Delsarte–Yudin bounds for 17 particles on a circle with the harmonic contact repulsion max(0, 1 − r/1.1)²

N = 17 classical particles lie on the unit circle in ℝ², and r is the chord between two. The energy E sums max(0, 1 − r/1.1)² over all 136 pairs, and E₀ is its minimum. Particles may coincide.

Bounds are rounded outwards (lower ones down, upper ones up). Gaps and the slack on the trial come from the printed bounds, and shares of the slack are rounded so that they add up.

Write max(0, 1 − r/1.1)² as f(t), with t = x·y = 1 − r²/2. For a pair at the angle θ put P_k(t) = cos kθ. By the addition theorem, each structure factor S_k = 1 + (2/17) Σ_pairs P_k(t) is a sum of squares. For h = Σ c_k P_k,
E = 144.5 c₀ − 8.5 h(1) + Σ_pairs (f − h) + 8.5 Σ_(k≥1) c_k S_k,
so E₀ ≥ 144.5 c₀ − 8.5 h(1) if h ≤ f and c₁, c₂, … ≥ 0. Numerically f = 0.119 + 0.222 P₁ + 0.183 P₂ + 0.133 P₃ + 0.0853 P₄ + 0.0505 P₅ + 0.0306 P₆ + 0.0216 P₇ + 0.0178 P₈ + … No coefficient with 1 ≤ k ≤ 20 is below −10⁻⁵.

Linear programs find h, and interval arithmetic proves h ≤ f. The dual optimum (uncertified) gives a particle w partners at each contact point t, and its first negative S_k shows the least degree worth trying next. Up to degree 1 nothing beats h = 0 noticeably.
degree | t (w) with w ≥ 0.01 | f(t) | lower bound | next S_k ≤ −0.002 (k ≤ 30) | seconds
2 | −1 (5.5), 0.433 (10.5) | 0, 0.001 | 0.09 | S₃ = −15 | 0.04
3 | −0.718 (8.3), 0.647 (7.7) | 0, 0.056 | 3.63 | S₄ = −15 | 0.06
4 | −1 (3.3), −0.331 (6.6), 0.754 (6) | 0, 0, 0.131 | 6.74 | S₅ = −14 | 0.07
5 | −0.87 (5.6), −0.029 (5.5), 0.816 (4.9) | 0, 0, 0.201 | 8.40 | S₆ = −14 | 0.05
7 | −0.935 (3.9), −0.502 (3.3), −0.055 (2.1), 0.433 (3.4), 0.889 (3.3) | 0, 0, 0, 0.001, 0.327 | 9.221 | S₈ = −8.2 | 0.06
9 | −0.952 (3.4), −0.599 (3.3), −0.028 (3.3), 0.545 (3.2), 0.909 (2.8) | 0, 0, 0, 0.018, 0.375 | 9.360 | S₁₀ = −13 | 0.09
12 | −1 (1.1), …, 0.067 (2.2), 0.453 (2.1), 0.748 (2), 0.934 (2) | 0, …, 0, 0.002, 0.126, 0.449 | 9.57040 | S₁₄ = −0.27 | 0.07
30 | −0.983 (2), …, 0.092 (2), 0.446 (2), 0.739 (2), 0.932 (2) | 0, …, 0, 0.002, 0.118, 0.442 | 9.5719591 | – | 0.1

The best of 300 descents has, numerically, the same distances around every particle. Its pairs lie at t = −0.983 (×17), −0.850 (×17), −0.603 (×17), −0.274 (×17), 0.092 (×17), 0.446 (×17), 0.739 (×17), 0.932 (×17), where f = 0, 0, 0, 0, 0, 0.001836, 0.1178, 0.4434 (at the unrounded t). Its S_k start 0, 0, 0, 0, 0, 0, 0, 0. Its verified energy gives 9.5719591 ≤ E₀ ≤ 9.5719592. Random positions average 16.131, so the correlation energy (the amount that the upper bound saves) is 6.559. Relative to the correlation energy, the gap is 145% at degree 2, 91% at 3, 43% at 4, 18% at 5, 5.4% at 7, 3.2% at 9, 0.024% at 12 and under 0.0001% at 30.

A short certificate is exactly
h = 0.10655 + 0.2007 P₁ + 0.1634 P₂ + 0.1137 P₃ + 0.0666 P₄ + 0.0327 P₅ + 0.0142 P₆ + 0.0069 P₇ + 0.0043 P₈ + 0.0023 P₉,
with h ≤ f proved on 26 subintervals. It has h(1) = 0.71135 against f(1) = 1, so E₀ ≥ 9.350. Its slack on the trial is 0.222. From unrounded values, the S_k supply under 0.1% of that. The table shares out the rest, assigning the trial's pairs to the nearest local minimum of f − h.
t | P₁, P₂, P₃, P₄, P₅, P₆, P₇, P₈, P₉ | f | h | pairs | share of slack
−0.95 | −0.95, 0.805, −0.58, 0.296, 0.017, −0.328, 0.607, −0.825, 0.96 | 0 | −0.00001 | 34 | 11.8%
−0.597 | −0.597, −0.287, 0.94, −0.835, 0.057, 0.767, −0.973, 0.395, 0.502 | 0 | −0.00005 | 17 | 0.4%
−0.027 | −0.027, −0.999, 0.081, 0.994, −0.135, −0.987, 0.188, 0.977, −0.241 | 0 | −0.00009 | 34 | 25.3%
0.546 | 0.546, −0.404, −0.987, −0.674, 0.251, 0.948, 0.784, −0.092, −0.884 | 0.01789 | 0.01771 | 17 | 14.2%
0.909 | 0.909, 0.653, 0.277, −0.148, −0.547, −0.846, −0.991, −0.956, −0.747 | 0.37475 | 0.37470 | 34 | 48.3%

The same h gives E₀ ≥ 0.053275N² − 0.355675N for every N.
N | lower | upper
15 | 6.651 | 6.821
16 | 7.947 | 8.144
17 | 9.350 | 9.5719592
18 | 10.858 | 11.151
19 | 12.474 | 12.863